Two-electron density-matrix bounds for triplet AlAs at 3.9 Å, (6e, 7o)

The bond is stretched from 2.30 to 3.9 Å. H is the Coulomb Hamiltonian of 6 electrons in the 7 natural orbitals of a ³A₂ CASSCF/def2-SVP solution, with 20 inner orbitals (11 a₁, 1 a₂, 4 b₁, 4 b₂) kept full. This finite model is defined by its integrals in double precision, and its lower bounds say nothing about the continuum.

Orbitals (C2v labels; main atomic weights):
1 (a₁): Al 3sσ
2 (a₁): σ; As 4p 59%, Al 3p 40%
3 (b₁), 4 (b₂): As 4pπ
5 (a₁): σ*; Al 3p 59%, As 4p 39%
6 (b₁), 7 (b₂): Al 3pπ

The determinant Φ with occupations |2211000⟩ and unpaired spins up lies at −2475.6631 hartree. E is H's lowest triplet eigenvalue, in millihartree (mEh) from there, and −E will be called the correlation energy. How closely does each positivity condition bound E, and what does it forbid?

Energy bounds are rounded outwards (lower ones down, upper ones up). The gaps and percentages that follow come from the printed numbers, and are rounded down where marked ≥.

⟨H⟩ is linear in the one- and two-electron density matrices (the moments), so its minimum under conditions that every state obeys is a lower bound, here certified in interval arithmetic. The minimizing moments are called the optimum. With annihilators a, occupations n = a†a and their total N, ⟨B†B⟩ ≥ 0 for any linear combination B of monomials aa (D), a†a† (Q) or a†a (G). For aaa (T1) or a†aa (T2), the three-electron terms cancel in ⟨B†B + BB†⟩ ≥ 0. With S_z = S = 1, the sum rules are ⟨X(N↑ − 4)⟩ = ⟨X(N↓ − 2)⟩ = ⟨XS₊⟩ = 0 for X = 1 or a†a. They fix 6 ↑↑, 8 ↑↓ and 1 ↓↓ electron pairs, and 3, 15 and 10 hole pairs. The 503 distinct moments fill blocks of these sizes.
operators | A₁ | A₂ | B₁ | B₂
D, Q, ΔS_z = 0 | 17 | 8 | 12 | 12
D, Q, ΔS_z = ±1 | 5 | 4 | 6 | 6
G, ΔS_z = 0 | 34 | 16 | 24 | 24
G, ΔS_z = ±1 | 17 | 8 | 12 | 12
T1, ΔS_z = ±1/2 | 39 | 36 | 36 | 36
T1, ΔS_z = ±3/2 | 7 | 12 | 8 | 8
T2, ΔS_z = ±1/2 | 138 | 108 | 122 | 122
T2, ΔS_z = ±3/2 | 39 | 36 | 36 | 36

H couples Φ by V = 34 mEh to a function with occupations |2111100⟩ that lies Δ = 120 above it, so those two alone reach about Δ/2 − √(V² + Δ²/4) = −9.0. Full CI (148 ³A₂ functions) gives a state Ψ with the leading weights |2211000⟩ 0.705, |2111100⟩ 0.131, |2011200⟩ 0.116, |0211020⟩ 0.014, |0211002⟩ 0.014, |1111020⟩ 0.0029 and occupations 1.912, 1.613, 1.000, 1.000, 0.383, 0.046, 0.046. Ψ proves E ≤ −73.9661 and is numerically exact, so a lower bound's gap to that is its own slack. Among cheaper upper bounds, CISD (47 functions) gives −67.0, CISDT (107 functions) gives −70.1 and CISDTQ (144 functions) gives −73.9623, with excitations counted by orbital occupations.

In the ladder, Pauli caps each spin orbital at one electron. An eigenvalue is the least value of a condition's mean square over B with coefficients of norm 1, and the last column has those below −10⁻⁵ of the next two conditions, at each optimum.
conditions | E ≥ | gap | gap over −E | seconds | eigenvalues
D | −1390 | 1316.0339 | 1779% | 0.2 | Q −2.0, G −4.5
D+Pauli | −1183 | 1109.0339 | 1499% | 0.2 | Q −1.0, G −2.9
DQ | −637 | 563.0339 | 761% | 0.2 | G −1.3, T1 −0.49
DG | −86.11 | 12.1439 | 16% | 0.3 | Q −0.050, T1 −0.056
DQG | −79.06 | 5.0939 | 6.9% | 0.4 | T1 −0.017, T2 −0.038
DQG+T1 | −76.38 | 2.4139 | 3.3% | 0.9 | T2 −0.015
DQG+T2 | −73.9906 | 0.0245 | 0.033% | 4.7 | T1 −0.00004
DQG+T1+T2 | −73.9879 | 0.0218 | 0.029% | 4.7 | –

D alone lets orbital 1 [Al 3sσ] hold 2.88 electrons, and Pauli closes 16% of the D gap.

The D+Pauli optimum violates Q, for example on orbital 1 [Al 3sσ]. For B = a†₁↑a†₁↓, B†B = (1−n₁↑)(1−n₁↓) = 1 − n₁↑ − n₁↓ + n₁↑n₁↓ has the mean 0.040 in Ψ, but −0.847 in that optimum. In all, Q closes 49% of the D+Pauli gap. Imposing this inequality alone gives E ≥ −1034, or 27% of the gain from Q.

The DQ optimum violates G, for example on orbitals 3 [As 4pπ] and 6 [Al 3pπ]. For B = a†₃↑a₆↓, B†B = (1−n₃↑)n₆↓ = n₆↓ − n₃↑n₆↓ has the mean 0.001 in Ψ, but −0.751 in that optimum. In all, G closes 99.1% of the DQ gap. Imposing this inequality alone gains next to nothing. All of G on these 2 orbitals gives E ≥ −635, or 0.4% of the gain from G.

The DG optimum violates Q, for example on orbitals 1 [Al 3sσ], 2 [σ] and 5 [σ*]. Take B₁ = a†₅↑a†₅↓, B₂ = a†₂↑a†₂↓ and B₃ = a†₁↑a†₁↓.
rounded mean of | Ψ | DG
B₁†B₁ = (1−n₅↑)(1−n₅↓) = 1 − n₅↑ − n₅↓ + n₅↑n₅↓ | 0.740 | 0.754
B₂†B₂ = (1−n₂↑)(1−n₂↓) = 1 − n₂↑ − n₂↓ + n₂↑n₂↓ | 0.122 | 0.123
B₃†B₃ = (1−n₁↑)(1−n₁↓) = 1 − n₁↑ − n₁↓ + n₁↑n₁↓ | 0.040 | 0.054
B₁†B₂ = a₅↓a₅↑a†₂↑a†₂↓ = a†₂↑a†₂↓a₅↓a₅↑ | −0.297 | −0.276
B₁†B₃ = a₅↓a₅↑a†₁↑a†₁↓ = a†₁↑a†₁↓a₅↓a₅↑ | −0.026 | −0.132
B₂†B₃ = a₂↓a₂↑a†₁↑a†₁↓ = a†₁↑a†₁↓a₂↓a₂↑ | 0.013 | 0.003
For B = B₁ + 2B₂ + 2B₃, the last column gives ⟨B†B⟩ = 0.754 + 4×0.123 + 4×0.054 − 4×0.276 − 4×0.132 + 8×0.003 = −0.146, against 0.200 in Ψ. In all, Q closes 58% of the DG gap. Imposing this 3×3 block alone gives E ≥ −85.92, or 2.7% of the gain from Q. All of Q on these 3 orbitals gives E ≥ −85.08, or 15% of that gain.

The DQG optimum violates T1, for example on orbitals 1 [Al 3sσ], 2 [σ], 5 [σ*] and 6 [Al 3pπ]. Take B₁ = a₆↓a₂↓a₁↑ and B₂ = a₆↓a₅↑a₁↓ (braces are anticommutators).
rounded mean of | Ψ | DQG
{B₁†, B₁} = n₁↑n₂↓n₆↓ + (1−n₁↑)(1−n₂↓)(1−n₆↓) = 1 − n₁↑ − n₂↓ − n₆↓ + n₁↑n₂↓ + n₁↑n₆↓ + n₂↓n₆↓ | 0.008 | 0.008
{B₂†, B₂} = n₁↓n₅↑n₆↓ + (1−n₁↓)(1−n₅↑)(1−n₆↓) | 0.017 | 0.003
{B₁†, B₂} = [n₆↓ + (1−n₆↓)]a†₁↑a†₂↓a₅↑a₁↓ = a†₁↑a†₂↓a₅↑a₁↓ | 0.001 | 0.014
In the last column the cross term's size exceeds the Cauchy–Schwarz limit √(0.008×0.003) = 0.005. For B = B₁ − B₂, ⟨B†B + BB†⟩ = 0.008 + 0.003 − 2×0.014 = −0.017, against 0.023 in Ψ. In all, T1 closes 53% of the DQG gap. Imposing this 2×2 block alone gives E ≥ −78.96, or 3.7% of the gain from T1. All of T1 on these 4 orbitals gives E ≥ −78.42, or 24% of that gain.

The DQG optimum violates T2, for example on orbitals 1 [Al 3sσ] and 5 [σ*]. For B = a†₁↑a₅↑a₁↓, {B†, B} = (1−n₁↑)n₁↓n₅↑ + n₁↑(1−n₁↓)(1−n₅↑) = n₁↑ − n₁↑n₁↓ − n₁↑n₅↑ + n₁↓n₅↑ has the mean 0.003 in Ψ, but −0.009 in that optimum. In all, T2 closes 99.5% of the DQG gap. Imposing this inequality alone gives E ≥ −78.94, or 2.4% of the gain from T2. All of T2 on these 2 orbitals gives E ≥ −78.87, or 3.7% of that gain.

The DQG+T1 optimum violates T2, for example on orbitals 1 [Al 3sσ], 2 [σ] and 5 [σ*]. Take B₁ = n₁↑a₂↓, B₂ = n₁↓a₂↓ and B₃ = a†₁↑a₅↑a₁↓.
rounded mean of | Ψ | DQG+T1
{B₁†, B₁} = n₁↑n₂↓ + n₁↑(1−n₂↓) = n₁↑ | 0.956 | 0.950
{B₂†, B₂} = n₁↓n₂↓ + n₁↓(1−n₂↓) | 0.956 | 0.949
{B₃†, B₃} = (1−n₁↑)n₁↓n₅↑ + n₁↑(1−n₁↓)(1−n₅↑) | 0.003 | 0.000
{B₁†, B₂} = n₁↑n₁↓n₂↓ + n₁↑n₁↓(1−n₂↓) = n₁↑n₁↓ | 0.952 | 0.945
{B₁†, B₃} = −a†₁↑a†₂↓a₁↑a†₁↑a₅↑a₁↓ = −a†₁↑a†₂↓a₅↑a₁↓ | −0.001 | −0.007
{B₂†, B₃} = −a†₁↑a₅↑a₁↓a†₁↓a†₂↓a₁↓ = a†₁↑a†₂↓a₅↑a₁↓ | 0.001 | 0.007
For B = B₁ − B₂ + B₃, the last column gives ⟨B†B + BB†⟩ = 0.950 + 0.949 + 0.000 − 2×0.945 − 2×0.007 − 2×0.007 = −0.019, against 0.007 in Ψ. In all, T2 closes 99.1% of the DQG+T1 gap. Imposing this 3×3 block alone gives E ≥ −76.08, or 13% of the gain from T2. All of T2 on these 3 orbitals gives E ≥ −75.665, or 30% of that gain.

The optima's moments, here and above, are uncertified. In this selection, n with no arrow counts both spins, and S is an orbital's spin.
rounded mean of | Ψ | DQG+T1+T2 | DQG+T1 | DQG | DQ
n₁ | 1.912 | 1.912 | 1.898 | 1.879 | 1.025
n₂ | 1.613 | 1.613 | 1.592 | 1.589 | 0.896
n₃, n₄ | 1.000 | 1.000 | 1.005 | 1.005 | 1.000
n₅ | 0.383 | 0.383 | 0.377 | 0.375 | 0.533
n₆, n₇ | 0.046 | 0.046 | 0.062 | 0.074 | 0.773
a†₅↑a†₅↓a₂↓a₂↑ | −0.297 | −0.297 | −0.287 | −0.286 | −0.081
a†₆↑a†₆↓a₁↓a₁↑ | −0.136 | −0.136 | −0.146 | −0.153 | 0.004
a†₅↑a†₅↓a₁↓a₁↑ | −0.026 | −0.026 | −0.049 | −0.069 | 0.028
S₃·S₄ | 0.250 | 0.250 | 0.246 | 0.247 | 0.083
S₃·S₅ | −0.035 | −0.035 | −0.032 | −0.027 | −0.024

So −73.9879 ≤ E ≤ −73.9661. CISD provably holds at least 67.0/79.06 ≥ 84.7% of the correlation energy by DQG, and 67.0/73.9879 ≥ 90.5% by DQG+T1+T2.